Which operators carry a lower bound: 6 electrons in 6 orbitals of dihydroxycarbene with its C–O3–H5 angle at 180°

Dihydroxycarbene (CH₂O₂, SMILES O[C]O, with its heavy atoms numbered from the left), with its C–O3–H5 angle set to 180°. Bond lengths in Å: C–O3 1.29; O3–H5 0.99. We keep 6 electrons in 6 localized RHF/def2-SVP orbitals, and freeze the other 18. Filled in the mean field: 1 = σ(C–O3), 2 = σ(O3–H5), 3 = p(O3). Empty: 4 = p(C), 5 = σ*(O3–H5), 6 = σ*(C–O3).

Let a_p and b_p remove an up and a down electron from orbital p, and E_pq = a_p†a_q + b_p†b_q. Then H = Σ h_pq E_pq + ½ Σ (pq|rs) (E_pq E_rs − δ_qr E_ps) is defined by these rounded integrals, with h_pq = h_qp and (pq|rs) = (qp|rs) = (rs|pq). Any others are set to zero. That can drop small repulsion integrals, apart from their mean field, which we add to h. With that and the rounding, this H is only a model of the active space. Energies are in millihartree.
h11 = −4316, h22 = −4217, h33 = −3713, h44 = −2123, h55 = −2606, h66 = −2494, h12 = −311, h15 = 208, h16 = 608, h25 = −645, h26 = 13, h34 = 462, h56 = −75
(11|11) = 876, (11|22) = 532, (11|33) = 664, (11|44) = 493, (11|55) = 449, (11|66) = 724, (22|22) = 848, (22|33) = 634, (22|44) = 329, (22|55) = 693, (22|66) = 449, (33|33) = 697, (33|44) = 412, (33|55) = 505, (33|66) = 555, (44|44) = 567, (44|55) = 281, (44|66) = 545, (55|55) = 687, (55|66) = 379, (66|66) = 703
(12|12) = 18, (13|13) = 78, (14|14) = 17, (15|15) = 32, (16|16) = 163, (23|23) = 78, (24|24) = 15, (25|25) = 156, (26|26) = 17, (34|34) = 71, (35|35) = 21, (36|36) = 28, (45|45) = 5, (46|46) = 39, (56|56) = 16
(11|12) = 39, (11|15) = −98, (11|16) = −110, (11|25) = 119, (11|26) = −38, (11|34) = −56, (11|56) = 58, (22|12) = −13, (22|15) = 5, (22|16) = −134, (22|25) = 133, (22|26) = 46, (22|34) = −135, (22|56) = 49, (33|12) = 39, (33|15) = −43, (33|16) = −134, (33|25) = 148, (33|26) = −11, (33|34) = −115, (33|56) = 46, (44|12) = 10, (44|15) = −38, (44|16) = 59, (44|25) = 56, (44|26) = −26, (44|34) = 51, (44|56) = 10, (55|12) = −26, (55|15) = 26, (55|16) = −105, (55|25) = 20, (55|26) = 37, (55|34) = −98, (55|56) = 34, (66|12) = 23, (66|15) = −76, (66|16) = −18, (66|25) = 101, (66|26) = −36, (66|34) = −6, (66|56) = 40
(12|15) = −10, (12|16) = −21, (12|25) = 24, (12|26) = −12, (12|34) = −11, (12|56) = 2, (13|14) = −2, (13|23) = 47, (13|24) = −21, (13|35) = 10, (13|36) = −26, (13|45) = −8, (13|46) = 36, (14|23) = −10, (14|24) = 2, (14|35) = −5, (14|36) = 18, (14|45) = 2, (14|46) = 15, (15|16) = 19, (15|25) = −38, (15|26) = 8, (15|56) = −15, (16|25) = −51, (16|26) = −6, (16|34) = 82, (16|56) = −35, (23|24) = −33, (23|35) = 31, (23|36) = −19, (23|45) = −16, (23|46) = 13, (24|35) = −14, (24|36) = 6, (24|45) = 7, (24|46) = −9, (25|26) = 3, (25|34) = −45, (25|56) = 31, (26|34) = −8, (26|56) = 4, (34|56) = −16, (35|36) = −6, (35|45) = −9, (35|46) = 2, (36|45) = 3, (36|46) = 2, (45|46) = −2

E₀ is the lowest energy of this finite-basis H for 6 electrons with total spin 0. ⟨H⟩ is linear in the moments γ_pq = ⟨E_pq⟩ and Γ(pq|rs) = ⟨E_pq E_rs⟩ − δ_qr γ_ps, the spin-free one- and two-electron reduced density matrices (RDMs). As H is real, we can take the state to be real, with γ_pq = γ_qp and Γ(pq|rs) = Γ(rs|pq) = Γ(qp|sr). Minimizing ⟨H⟩ over all values of the moments that meet a chosen set of necessary conditions is a semidefinite program, and gives a lower bound (the variational 2-RDM method, or bootstrap).

Our operators are the excitations E_pq, the triplet excitations M_pq = √6 b_p†a_q, the singlet pairs S_pq = b_q a_p + b_p a_q, the triplet pairs T_pq = √6 a_q a_p, the hole pairs S† and T†, and c_p = √2 a_p and c†. The square roots only clear fractions. Averaging a state over all directions of its spin leaves γ and Γ unchanged, so we always do so, for trial states too. Then γ and Γ determine the averages of our operators' products. Normal ordering gives
⟨E_pq†E_rs⟩ = δ_pr γ_qs + Γ(qp|rs)
⟨M_pq†M_rs⟩ = 3δ_pr γ_qs − Γ(qp|rs) − 2Γ(qs|rp)
⟨S_pq†S_rs⟩ = Γ(pr|qs) + Γ(ps|qr)
⟨T_pq†T_rs⟩ = Γ(pr|qs) − Γ(ps|qr)
For holes, add 2δ_pq w_rs + 2δ_rs w_pq − δ_ps w_rq − δ_rq w_ps to each Γ(pq|rs), where w = δ − γ.

The N-representability conditions that we impose are:
- Sum rules, two for the number of electrons and one for the total spin: R = Σ γ_pp − 6, R_pq = Σ_r Γ(pq|rr) − 5γ_pq and V_pq = Σ_r Γ(pr|rq) + γ_pq are zero.
- Box bounds: 0 ≤ γ_pp ≤ 2, 0 ≤ Γ(pp|qq) ≤ 4, and any other γ is within ±1 and Γ within ±2.
- ⟨A†A⟩ ≥ 0 for each single operator A above.
- The square O†O has ⟨O†O⟩ ≥ 0 for every real combination O of the operators in a chosen basis, so that their moment matrix ⟨A†B⟩ is positive semidefinite. It has a block for each type of operator, and the constant 1 counts as type E. Complete blocks give the P (S, T), Q (S†, T†) and G (E, M) conditions.

This H is small enough to diagonalize, so we do that first. To make a trial state, we take the main kets of the exact lowest state, and optimize and round their amplitudes. This trial state, which we don't normalize, gives an upper bound. In its kets, pq creates the singlet pair a_p†b_q† + a_q†b_p†, and pp creates a_p†b_p†.
ψ = 500|11 22 33⟩ − 35|11 33 55⟩ − 28|11 22 44⟩ − 27|22 33 66⟩ + 19|11 22 34⟩ − 14|16 22 34⟩ − 12|12 33 55⟩ − 7|11 22 66⟩ − 7|22 33 55⟩ − 6|11 22 55⟩ + 6|11 25 34⟩ + 6|13 22 46⟩ + 6|16 25 33⟩ − 5|11 23 45⟩ + 4|11 22 56⟩ + 4|16 22 44⟩ − 3|11 25 33⟩ + 3|11 26 34⟩ − 3|12 33 66⟩ − 3|15 26 33⟩ − 3|22 33 44⟩ − 2|11 25 44⟩ − 2|11 33 44⟩ − 2|11 33 66⟩ + 2|11 44 55⟩ − 2|22 33 56⟩ + 2|22 34 66⟩ + 2|33 55 66⟩ + |16 34 55⟩ − |25 34 66⟩
Its energy is U ≈ −15143.289, and its correlation energy, counted from its first ket, is 44. The orbitals hold 1.99, 1.99, 1.98, 0.02, 0.02 and 0.01 electrons, each rounded separately. By the gap we mean U minus the lower bound, and by a gain or loss a rise or fall of the lower bound. We also use E₀ to judge our progress and decide when to stop.

We start with all 157 operators in the basis. The bound is then −15146.87, and the gap is 3.58. Adding the T1 and T2 conditions as well, ⟨O†O + OO†⟩ ≥ 0 for every cubic O, would leave 0.556. The question is which of our operators the bound needs, if we let the gap grow to a limit of about 9.5. Choices are made before rounding, and ties or very near ties are broken arbitrarily. Gains, losses and computed bounds follow from the rounded gaps, so a very small gain or loss shows as zero. Moments, matrix entries, weights and other diagnostics are each rounded from unrounded values, so they can disagree in the last digits, or show as zero when small. Numbers are computed in floating point unless they are called proved. Proved bounds are rounded outwards, and the windows between them come from the printed numbers, as do percentages. By the minimizer we mean the optimal moments, taken near their analytic centre if they aren't unique.

Leaving aside the smallest blocks:
block | operators | gap without it | gap with no other block
E | 37 | 141.4 | 59.4
M | 36 | 6.25 | 463
S | 21 | 4.76 | 5042
S† | 21 | 5.90 | 4482
T | 15 | 4.03 | 13149
T† | 15 | 3.73 | 13158

The dual solution is a certificate: it writes ⟨H⟩ as the bound plus nonnegative terms, such as weighted squares. A term's slack is its value in ψ, so the slacks add up to the gap and show where the bound, or ψ, falls short. In a tight certificate, an operator's square can therefore have a large weight only if the operator nearly annihilates ψ. A certificate's split into squares isn't unique, so squares that we quote in different places can come from different splits.

These are some of the certificate's main squares:
weight | operator | slack
620 | E16 − 0.22 E22 + 0.2 E34 + 0.72 + … | 0.35
462 | E25 − 0.14 E15 − 0.1 E34 − 0.16 + … | 0.14
353 | E22 + 0.97 E55 + 0.37 E33 − 2.83 + … | 0.35
100 | E34 + 0.36 E44 + 0.22 E33 − 0.18 E21 + … | 0.16
91 | M11 + 0.91 M66 + 0.63 M33 + 0.46 M44 + … | 0.27
76 | M16 + 0.28 M34 − 0.2 M66 − 0.17 M22 + … | 0.09
73 | M25 − 0.27 M33 − 0.21 M34 − 0.18 M22 + … | 0.09
Since E16 takes an electron from the nearly empty σ*(C–O3), it nearly annihilates ψ, and its square averages to only 0.017 there.
Since E25 puts an electron into the nearly full σ(O3–H5), it nearly annihilates ψ, and its square averages to only 0.015 there.
The sum E22 + E55 counts the electrons in σ(O3–H5) and σ*(O3–H5) together, and that number fluctuates much less than its parts: its variance is 0.0029 in ψ, against 0.023 for E22 alone.

Losses from leaving out sum rules instead: the R_pp → 0.00; the other R_pq → 0.00; the spin rules → 0.12; all but R → 0.68.

We first remove the whole of blocks c and c†, which leaves a gap of 3.58. We then try removing each operator in turn, and drop E66, M32, M42, M45, M55, M62, S14, S23, S24, S35, S36, S14†, T12, T24, T35, T36, T45, T12†, T13†, T14†, T23†, T24†, T35†, T36†, T45†, T46† and T56†, which add little. That leaves a gap of 3.62. From here we remove one operator at a time. Removing an operator is like adding an infinite ε to its diagonal entry in the moment matrix. As ε grows, the bound falls at the rate Z, the operator's diagonal entry in the certificate's Gram matrix. But Z shrinks as other operators take over, at first over the range r = −Z/(dZ/dε). So Zr is a rough guide to the loss. It is usually too low, and far too low if the others can't take over fully. One extra solve gives Z and r for every operator, from the interior-point solver's Hessian on the central path at a barrier weight of gap/200. The first time, we try every removal by solving again. After that we try the four with the least Zr, five at random, and those that lost least when last tried. We take the one that loses least, and the tables show it with a random sample of the others that we tried.

Next we remove these, with the gap after each: T34† → 3.63; T14 → 3.63; T13 → 3.63; T23 → 3.63; T46 → 3.63; T15† → 3.64; M54 → 3.65; M46 → 3.66; M64 → 3.66; T56 → 3.67; S35† → 3.68; S45 → 3.70; S13 → 3.71; S46 → 3.71; M15 → 3.72; M12 → 3.75; S24† → 3.78; S36† → 3.80.

With 100 operators left, the gap is 3.80. We try 10 removals, and show 9.
operator | Z | r | Zr | loss
1 | 3598 | 0.00054 | 1.9 | 3.34
M56 | 4.3 | 0.010 | 0.043 | 0.06
S12 | 0.18 | 0.86 | 0.15 | 0.22
S15 | 11 | 0.0042 | 0.046 | 0.05
S16 | 5.1 | 0.0069 | 0.035 | 0.05
S25 | 19 | 0.0026 | 0.049 | 0.05
S26 | 8.2 | 0.0046 | 0.038 | 0.04
S55 | 63 | 0.0079 | 0.50 | 0.40
S26† | 16 | 0.0035 | 0.056 | 0.05
We remove S26, which takes a singlet pair from σ(O3–H5) and σ*(C–O3).

Next we remove these, with the gap after each: S15 → 3.85; S25 → 3.86; S16 → 3.91.

With 96 operators left, the gap is 3.91. We try 11 removals, and show 5.
operator | Z | r | Zr | loss
E53 | 0.13 | 1.2 | 0.16 | 0.30
M13 | 3.4 | 0.019 | 0.065 | 0.05
S26† | 18 | 0.0043 | 0.077 | 0.06
S33† | 23 | 0.013 | 0.30 | 1.46
T26† | 3.2 | 0.016 | 0.051 | 0.08
We remove M13, which moves an electron from p(O3) to σ(C–O3) and flips its spin.
The new minimizer has Γ(11|34) = 0.148 (0.138 in ψ; coefficient −112 in ⟨H⟩, counting every term with this moment) and Γ(11|44) = 0.032 (0.026 in ψ). For A = M14, B = M13, C = M23 and D = M63,
⟨A†A⟩ = 3γ44 − 2Γ(11|44) − Γ(14|41) = 0.01262
⟨A†B⟩ = 3γ34 − 2Γ(11|34) − Γ(13|41) = −0.00400, ⟨B†B⟩ = 3γ33 − 2Γ(11|33) − Γ(13|31) = 0.0251
⟨A†C⟩ = −2Γ(12|34) − Γ(14|32) = −0.00372, ⟨B†C⟩ = −2Γ(12|33) − Γ(13|32) = −0.0152, ⟨C†C⟩ = 3γ33 − 2Γ(22|33) − Γ(23|32) = 0.0353
⟨A†D⟩ = −Γ(14|36) − 2Γ(16|34) = 0.2555, ⟨B†D⟩ = −Γ(13|36) − 2Γ(16|33) = 0.0025, ⟨C†D⟩ = −Γ(23|36) − 2Γ(26|33) = −0.015, ⟨D†D⟩ = 3γ33 − 2Γ(33|66) − Γ(36|63) = 5.91
So O = A + 0.3B + 0.21C − 0.04D has ⟨O†O⟩ = −0.00023, against 0.0018 in ψ.

Next we remove these, with the gap after each: M23 → 4.00; M24 → 4.03; M31 → 4.08.

With 92 operators left, the gap is 4.08. We try 9 removals, and show 6.
operator | Z | r | Zr | loss
E15 | 91 | 0.0093 | 0.85 | 5.28
E26 | 91 | 0.0083 | 0.76 | 1.53
M26 | 3.9 | 0.0093 | 0.036 | 0.06
S34 | 4.1 | 0.014 | 0.057 | 0.05
S56 | 15 | 0.0032 | 0.048 | 0.19
S46† | 0.25 | 0.57 | 0.14 | 0.19
We remove S34, which takes a singlet pair from p(O3) and p(C).
The new minimizer has Γ(34|44) = −0.0070 (−0.0055 in ψ; coefficient 102 in ⟨H⟩) and Γ(45|45) = 0.0045 (0.0020 in ψ; coefficient 5 in ⟨H⟩). For A = S44, B = S34, C = S55 and D = S33,
⟨A†A⟩ = 2Γ(44|44) = 0.0140
⟨A†B⟩ = 2Γ(34|44) = −0.0140, ⟨B†B⟩ = Γ(33|44) + Γ(34|43) = 0.0213
⟨A†C⟩ = 2Γ(45|45) = 0.0089, ⟨B†C⟩ = 2Γ(35|45) = 0.0013, ⟨C†C⟩ = 2Γ(55|55) = 0.029
⟨A†D⟩ = 2Γ(34|34) = −0.224, ⟨B†D⟩ = 2Γ(33|34) = 0.159, ⟨C†D⟩ = 2Γ(35|35) = −0.076, ⟨D†D⟩ = 2Γ(33|33) = 3.93
So O = A + 0.4B − 0.2C + 0.04D has ⟨O†O⟩ = −0.0017, against 0.0010 in ψ.

Next we remove M26, which leaves a gap of 4.18.

With 90 operators left, the gap is 4.18. We try 10 removals, and show 5.
operator | Z | r | Zr | loss
E16 | 576 | 0.083 | 48 | 105.6
E21 | 59 | 0.014 | 0.83 | 0.96
E35 | 24 | 0.010 | 0.24 | 1.11
E65 | 8.7 | 0.011 | 0.10 | 0.16
M56 | 6.2 | 0.011 | 0.068 | 0.06
We remove M56, which moves an electron from σ*(C–O3) to σ*(O3–H5) and flips its spin. That makes E33 matter more: its loss rises from 2.25 to 13.19.

With 89 operators left, the gap is 4.24. We try 13 removals, and show 5.
operator | Z | r | Zr | loss
E52 | 4.6 | 1.8 | 8.3 | 16.61
M34 | 55 | 0.027 | 1.5 | 1.82
M63 | 0.13 | 2.2 | 0.29 | 0.31
S33 | 0.24 | 2.0 | 0.48 | 0.81
T26† | 2.6 | 0.018 | 0.047 | 0.06
We remove T26†, which puts a triplet pair into σ(O3–H5) and σ*(C–O3).
The new minimizer has γ55 = 0.0171 (0.0153 in ψ) and γ66 = 0.0144 (0.0127 in ψ). For A = T25†, B = T16† and C = T26†,
⟨A†A⟩ = 6 − 3γ22 − 3γ55 + Γ(22|55) − Γ(25|52) = 0.0012
⟨A†B⟩ = Γ(12|65) − Γ(15|62) = −0.0020, ⟨B†B⟩ = 6 − 3γ11 − 3γ66 + Γ(11|66) − Γ(16|61) = 0.0036
⟨A†C⟩ = −3γ56 + Γ(22|56) − Γ(25|62) = −0.0013, ⟨B†C⟩ = −3γ12 + Γ(12|66) − Γ(16|62) = −0.0091, ⟨C†C⟩ = 6 − 3γ22 − 3γ66 + Γ(22|66) − Γ(26|62) = 0.035
So O = A + 0.9B + 0.3C has ⟨O†O⟩ = −0.0020, against 0.0019 in ψ.

With 88 operators left, the gap is 4.30. We try 8 removals.
operator | Z | r | Zr | loss
E14 | 114 | 0.0093 | 1.1 | 2.84
E24 | 75 | 0.012 | 0.90 | 5.41
E41 | 0.071 | 0.89 | 0.063 | 0.09
E46 | 29 | 0.0081 | 0.23 | 3.39
S66 | 30 | 0.0047 | 0.14 | 0.39
S56† | 0.055 | 1.4 | 0.077 | 0.12
T16† | 9.5 | 0.0040 | 0.038 | 0.05
T25† | 31 | 0.0018 | 0.056 | 0.05
We remove T16†, which puts a triplet pair into σ(C–O3) and σ*(C–O3).
The new minimizer has γ55 = 0.0173 (0.0153 in ψ) and Γ(15|62) = 0.0028 (0.0008 in ψ; coefficient 16 in ⟨H⟩). For A = T25† and B = T16†,
⟨A†A⟩ = 6 − 3γ22 − 3γ55 + Γ(22|55) − Γ(25|52) = 0.0002
⟨A†B⟩ = Γ(12|65) − Γ(15|62) = −0.0030, ⟨B†B⟩ = 6 − 3γ11 − 3γ66 + Γ(11|66) − Γ(16|61) = 0.0035
So O = A + 0.6B has ⟨O†O⟩ = −0.0021, against 0.0031 in ψ.

Next we remove these, with the gap after each: T25† → 4.35; E41 → 4.42; S56† → 4.54; M65 → 4.65; M14 → 4.76.

With 82 operators left, the gap is 4.76. We try 12 removals, and show 6.
operator | Z | r | Zr | loss
E64 | 66 | 0.020 | 1.3 | 1.42
M22 | 14 | 0.0081 | 0.11 | 0.18
M51 | 0.10 | 3.1 | 0.31 | 0.45
M53 | 0.020 | 4.4 | 0.088 | 0.10
S66 | 19 | 0.0075 | 0.14 | 0.77
S23† | 58 | 0.013 | 0.75 | 1.04
We remove M53, which moves an electron from p(O3) to σ*(O3–H5) and flips its spin.
The new minimizer has Γ(36|36) = −0.050 (−0.027 in ψ; coefficient 28 in ⟨H⟩) and Γ(35|36) = 0.044 (0.016 in ψ; coefficient −12 in ⟨H⟩). For A = M36, B = M41, C = M63 and D = M53,
⟨A†A⟩ = 3γ66 − 2Γ(33|66) − Γ(36|63) = 0.0164
⟨A†B⟩ = −Γ(14|36) − 2Γ(16|34) = 0.266, ⟨B†B⟩ = 3γ11 − 2Γ(11|44) − Γ(14|41) = 5.90
⟨A†C⟩ = −3Γ(36|36) = 0.149, ⟨B†C⟩ = −2Γ(13|64) − Γ(14|63) = 0.01, ⟨C†C⟩ = 3γ33 − 2Γ(33|66) − Γ(36|63) = 5.91
⟨A†D⟩ = −3Γ(35|36) = −0.132, ⟨B†D⟩ = −2Γ(13|54) − Γ(14|53) = 0.00, ⟨C†D⟩ = −2Γ(33|56) − Γ(35|63) = 0.00, ⟨D†D⟩ = 3γ33 − 2Γ(33|55) − Γ(35|53) = 5.90
So O = A − 0.04B − 0.03C + 0.02D has ⟨O†O⟩ = −0.0020, against 0.0033 in ψ.

Next we remove S12, which leaves a gap of 4.97.

With 80 operators left, the gap is 4.97. We try 11 removals, and show 8.
operator | Z | r | Zr | loss
E42 | 0.090 | 1.2 | 0.11 | 0.21
E55 | 475 | 0.019 | 9.0 | 82.3
M33 | 31 | 0.020 | 0.62 | 0.98
M35 | 2.9 | 0.038 | 0.11 | 0.39
M36 | 24 | 0.011 | 0.26 | 0.44
S55 | 12 | 0.0080 | 0.10 | 0.49
S56 | 23 | 0.0047 | 0.11 | 0.22
S16† | 16 | 0.017 | 0.27 | 0.41
We remove E42, which moves an electron from σ(O3–H5) to p(C).
The new minimizer has Γ(14|41) = −0.019 (−0.015 in ψ; coefficient 17 in ⟨H⟩) and Γ(24|24) = −0.05 (−0.01 in ψ; coefficient 15 in ⟨H⟩). For A = E24, B = E14, C = E42 and D = E63,
⟨A†A⟩ = γ44 + Γ(24|42) = 0.00297
⟨A†B⟩ = Γ(14|42) = −0.00110, ⟨B†B⟩ = γ44 + Γ(14|41) = 0.0010
⟨A†C⟩ = Γ(24|24) = −0.049, ⟨B†C⟩ = Γ(14|24) = −0.021, ⟨C†C⟩ = γ22 + Γ(24|42) = 1.97
⟨A†D⟩ = Γ(24|36) = −0.055, ⟨B†D⟩ = Γ(14|36) = 0.019, ⟨C†D⟩ = Γ(24|63) = 0.00, ⟨D†D⟩ = γ33 + Γ(36|63) = 1.97
So O = A + 0.8B + 0.03C + 0.02D has ⟨O†O⟩ = −0.0011, against 0.0030 in ψ.

Next we remove M63, which leaves a gap of 5.34.

With 78 operators left, the gap is 5.34. We try 14 removals, and show 8.
operator | Z | r | Zr | loss
E21 | 77 | 0.028 | 2.2 | 2.54
E23 | 53 | 0.013 | 0.69 | 1.07
M22 | 15 | 0.0095 | 0.14 | 0.28
M41 | 0.046 | 2.1 | 0.10 | 0.18
M43 | 0.18 | 3.8 | 0.68 | 1.35
S56 | 24 | 0.0048 | 0.12 | 0.19
S23† | 59 | 0.013 | 0.77 | 1.20
S66† | 0.62 | 1.9 | 1.2 | 1.95
We remove M41, which moves an electron from σ(C–O3) to p(C) and flips its spin.
The new minimizer has Γ(33|56) = −0.009 (0.002 in ψ; coefficient 92 in ⟨H⟩). For A = M36, B = M35 and C = M41,
⟨A†A⟩ = 3γ66 − 2Γ(33|66) − Γ(36|63) = 0.015
⟨A†B⟩ = 3γ56 − 2Γ(33|56) − Γ(35|63) = 0.017, ⟨B†B⟩ = 3γ55 − 2Γ(33|55) − Γ(35|53) = 0.019
⟨A†C⟩ = −Γ(14|36) − 2Γ(16|34) = 0.27, ⟨B†C⟩ = −Γ(14|35) − 2Γ(15|34) = −0.08, ⟨C†C⟩ = 3γ11 − 2Γ(11|44) − Γ(14|41) = 5.90
So O = A − 0.7B − 0.05C has ⟨O†O⟩ = −0.017, against 0.0058 in ψ.

Next we remove these, with the gap after each: M35 → 5.63; M36 → 5.63.

With 75 operators left, the gap is 5.63. We try 11 removals, and show 5.
operator | Z | r | Zr | loss
E45 | 12 | 0.012 | 0.14 | 0.89
M22 | 16 | 0.0095 | 0.15 | 0.29
S56 | 26 | 0.0057 | 0.15 | 0.17
S25† | 32 | 0.0040 | 0.13 | 0.47
T26 | 8.3 | 0.030 | 0.25 | 0.36
We remove S56, which takes a singlet pair from σ*(O3–H5) and σ*(C–O3).
The new minimizer has Γ(45|46) = −0.0080 (−0.001 in ψ; coefficient −4 in ⟨H⟩), Γ(56|65) = −0.008 (−0.001 in ψ; coefficient 16 in ⟨H⟩), Γ(44|44) = 0.007 and Γ(55|66) = 0.010. For O = S56 + 0.7 S44,
⟨O†O⟩ = [Γ(55|66) + Γ(56|65)] + 0.98Γ(44|44) + 2.8Γ(45|46) = 0.0020 + 0.0069 − 0.0224 = −0.0135, against 0.0046 in ψ.

Next we remove S26†, which leaves a gap of 6.06.

With 73 operators left, the gap is 6.06. We try 11 removals, and show 7.
operator | Z | r | Zr | loss
E15 | 119 | 0.015 | 1.8 | 14.55
E45 | 13 | 0.012 | 0.16 | 0.91
M16 | 94 | 0.016 | 1.5 | 2.36
M25 | 128 | 0.032 | 4.1 | 2.74
S55 | 10 | 0.0073 | 0.073 | 0.27
S15† | 12 | 0.013 | 0.16 | 0.30
S16† | 12 | 0.018 | 0.22 | 0.28
We remove S55, which takes a singlet pair from σ*(O3–H5).
The new minimizer has Γ(45|45) = −0.0056 (0.002 in ψ; coefficient 5 in ⟨H⟩), Γ(24|24) = −0.062 (−0.01 in ψ; coefficient 15 in ⟨H⟩), Γ(35|35) = −0.064 (−0.02 in ψ; coefficient 21 in ⟨H⟩), Γ(22|22) = 1.98, Γ(23|23) = 0.01, Γ(25|25) = −0.148, Γ(33|33) = 1.96, Γ(34|34) = −0.107, Γ(44|44) = 0.008 and Γ(55|55) = 0.015. For O = S44 + 0.9 S55 + 0.1 S22 + 0.1 S33,
⟨O†O⟩ = 2Γ(44|44) + 1.62Γ(55|55) + 0.02Γ(22|22) + 0.02Γ(33|33) + 3.6Γ(45|45) + 0.4Γ(24|24) + 0.4Γ(34|34) + 0.36Γ(25|25) + 0.36Γ(35|35) + 0.04Γ(23|23) = 0.119 (diagonal) − 0.164 (cross terms) = −0.045, against 0.015 in ψ.

Next we remove S11, which leaves a gap of 6.45.

With 71 operators left, the gap is 6.45. We try 10 removals, and show 8.
operator | Z | r | Zr | loss
1 | 4730 | 0.0013 | 6.1 | 15.11
E51 | 0.82 | 1.4 | 1.1 | 2.25
S66 | 3.3 | 0.019 | 0.063 | 0.13
S15† | 11 | 0.013 | 0.14 | 0.30
S16† | 9.5 | 0.017 | 0.16 | 0.19
S25† | 26 | 0.0050 | 0.13 | 0.38
S33† | 64 | 0.054 | 3.5 | 5.88
S44† | 0.35 | 3.8 | 1.3 | 42.8
We remove S66, which takes a singlet pair from σ*(C–O3).
The new minimizer has Γ(46|46) = −0.0017 (0.002 in ψ; coefficient 39 in ⟨H⟩), Γ(36|36) = −0.066 (−0.03 in ψ; coefficient 28 in ⟨H⟩), Γ(24|24) = −0.053 (−0.01 in ψ; coefficient 15 in ⟨H⟩), Γ(22|22) = 1.98, Γ(23|23) = 0.01, Γ(26|26) = −0.03, Γ(33|33) = 1.97, Γ(34|34) = −0.110, Γ(44|44) = 0.0075 and Γ(66|66) = 0.009. For O = S44 + 0.6 S66 + 0.08 S33 + 0.03 S22,
⟨O†O⟩ = 2Γ(44|44) + 0.72Γ(66|66) + 0.0128Γ(33|33) + 0.0018Γ(22|22) + 2.4Γ(46|46) + 0.32Γ(34|34) + 0.12Γ(24|24) + 0.192Γ(36|36) + 0.072Γ(26|26) + 0.0096Γ(23|23) = 0.0503 (diagonal) − 0.0604 (cross terms) = −0.0101, against 0.010 in ψ.

With 70 operators left, the gap is 6.58. We try 11 removals, and show 8.
operator | Z | r | Zr | loss
E35 | 21 | 0.0082 | 0.17 | 1.45
E45 | 8.6 | 0.0089 | 0.077 | 4.59
M22 | 19 | 0.010 | 0.19 | 0.34
M61 | 0.45 | 3.2 | 1.4 | 2.11
S22 | 0.040 | 3.5 | 0.14 | 0.20
S15† | 11 | 0.014 | 0.15 | 0.34
S16† | 8.6 | 0.016 | 0.14 | 0.15
S25† | 28 | 0.0050 | 0.14 | 0.41
We remove S16†, which puts a singlet pair into σ(C–O3) and σ*(C–O3). That makes the constant matter more: its loss rises from 17.02 to 22.23.

Next we remove these, with the gap after each: S22 → 6.91; S34† → 7.19.

With 67 operators left, the gap is 7.19. We try 8 removals, and show 6.
operator | Z | r | Zr | loss
M21 | 7.8 | 0.032 | 0.25 | 0.42
M44 | 5.9 | 0.027 | 0.16 | 0.46
S11† | 105 | 0.014 | 1.5 | 37.3
S15† | 7.7 | 0.013 | 0.10 | 0.23
S25† | 15 | 0.0048 | 0.072 | 0.32
T34 | 37 | 0.0087 | 0.32 | 0.82
We remove S15†, which puts a singlet pair into σ(C–O3) and σ*(O3–H5). That makes E11 matter more: its loss rises from 1.96 to 2.83.

Next we remove these, with the gap after each: S33 → 7.54; S44 → 7.54; S25† → 7.87; M21 → 8.35.

With 62 operators left, the gap is 8.35. We try 9 removals, and show 8.
operator | Z | r | Zr | loss
1 | 4439 | 0.0013 | 5.8 | 54.4
E25 | 406 | 0.055 | 22 | 57.6
E45 | 6.0 | 0.015 | 0.090 | 40.5
E54 | 13 | 0.018 | 0.23 | 7.56
M44 | 6.6 | 0.033 | 0.22 | 0.60
M66 | 27 | 0.012 | 0.32 | 0.76
S22† | 42 | 0.020 | 0.84 | 32.1
T26 | 15 | 0.033 | 0.50 | 0.57
We remove T26, which takes a triplet pair from σ(O3–H5) and σ*(C–O3).

With 61 operators left, the gap is 8.92. We try 11 removals, and show 7.
operator | Z | r | Zr | loss
E44 | 166 | 0.018 | 3.0 | 129.1
E56 | 55 | 0.012 | 0.66 | 32.9
M22 | 17 | 0.018 | 0.31 | 0.57
M34 | 44 | 0.047 | 2.1 | 4.51
M44 | 5.9 | 0.034 | 0.20 | 0.50
M66 | 22 | 0.011 | 0.24 | 0.59
T16 | 61 | 0.015 | 0.92 | 0.97
We remove M44, which flips the spin in p(C).

Every removal that we try now would take the gap past our limit, so we stop. A check of all the removals shows that the cheapest, of M66, would raise it to 9.88. We end with these 60 operators, for which the bound is −15152.71 and the gap is 9.42:
Block E: all but E41, E42 and E66
Block M: M11, M16, M22, M25, M33, M34, M43, M51, M52, M61, M66
Block S†: S11†, S12†, S13†, S22†, S23†, S33†, S44†, S45†, S46†, S55†, S66†
Block T: T15, T16, T25, T34

Losses don't add. Two operators that can stand in for each other lose more together than the sum, and two that need each other lose less. We try a random 40 of the 1160 pairs that share an orbital or a block. These are the three that lose most relative to the sum, the two that lose least, and two more at random:
A | B | without A | without B | without both
E13 | E31 | 95.1 | 92.6 | 354
E23 | M34 | 56.1 | 4.42 | 64.2
E26 | E36 | 58.0 | 43.2 | 104.7
E51 | S11† | 2.92 | 36.6 | 100.8
E53 | S55† | 0.93 | 4.54 | 44.7
M16 | M25 | 4.83 | 5.22 | 9.42
M33 | S23† | 2.25 | 0.88 | 2.88

The sum-of-squares certificate for the conditions that we chose, rounded to rational numbers and verified in exact arithmetic, proves E₀ ≥ −15152.72. These are some of its main squares:
weight | operator | slack
597 | E16 − 0.2 E22 + 0.17 E34 + 0.83 + … | 0.7
470 | E25 − 0.21 E55 − 0.13 E22 + 0.29 + … | 0.4
457 | E22 + 0.98 E55 + 0.53 E33 − 3.12 + … | 1.0
150 | E44 + 0.69 E33 + 0.45 E34 − 0.89 + … | 0.8
122 | M16 − 0.29 M25 + 0.24 M33 + 0.21 M11 + … | 0.3
100 | M25 − 0.25 M22 + 0.18 M66 + 0.13 M11 + … | 0.3
The sum E22 + E55 counts the electrons in σ(O3–H5) and σ*(O3–H5) together, and that number fluctuates much less than its parts: its variance is 0.0029 in ψ, against 0.028 for E55 alone.

With the trial state, we have proved −15152.72 ≤ E₀ ≤ −15143.28, a window of 9.44, or 21% of ψ's correlation energy. Our earlier diagonalization gave E₀ ≈ −15143.77, so the lower bound is off by 8.95 and the upper by 0.49.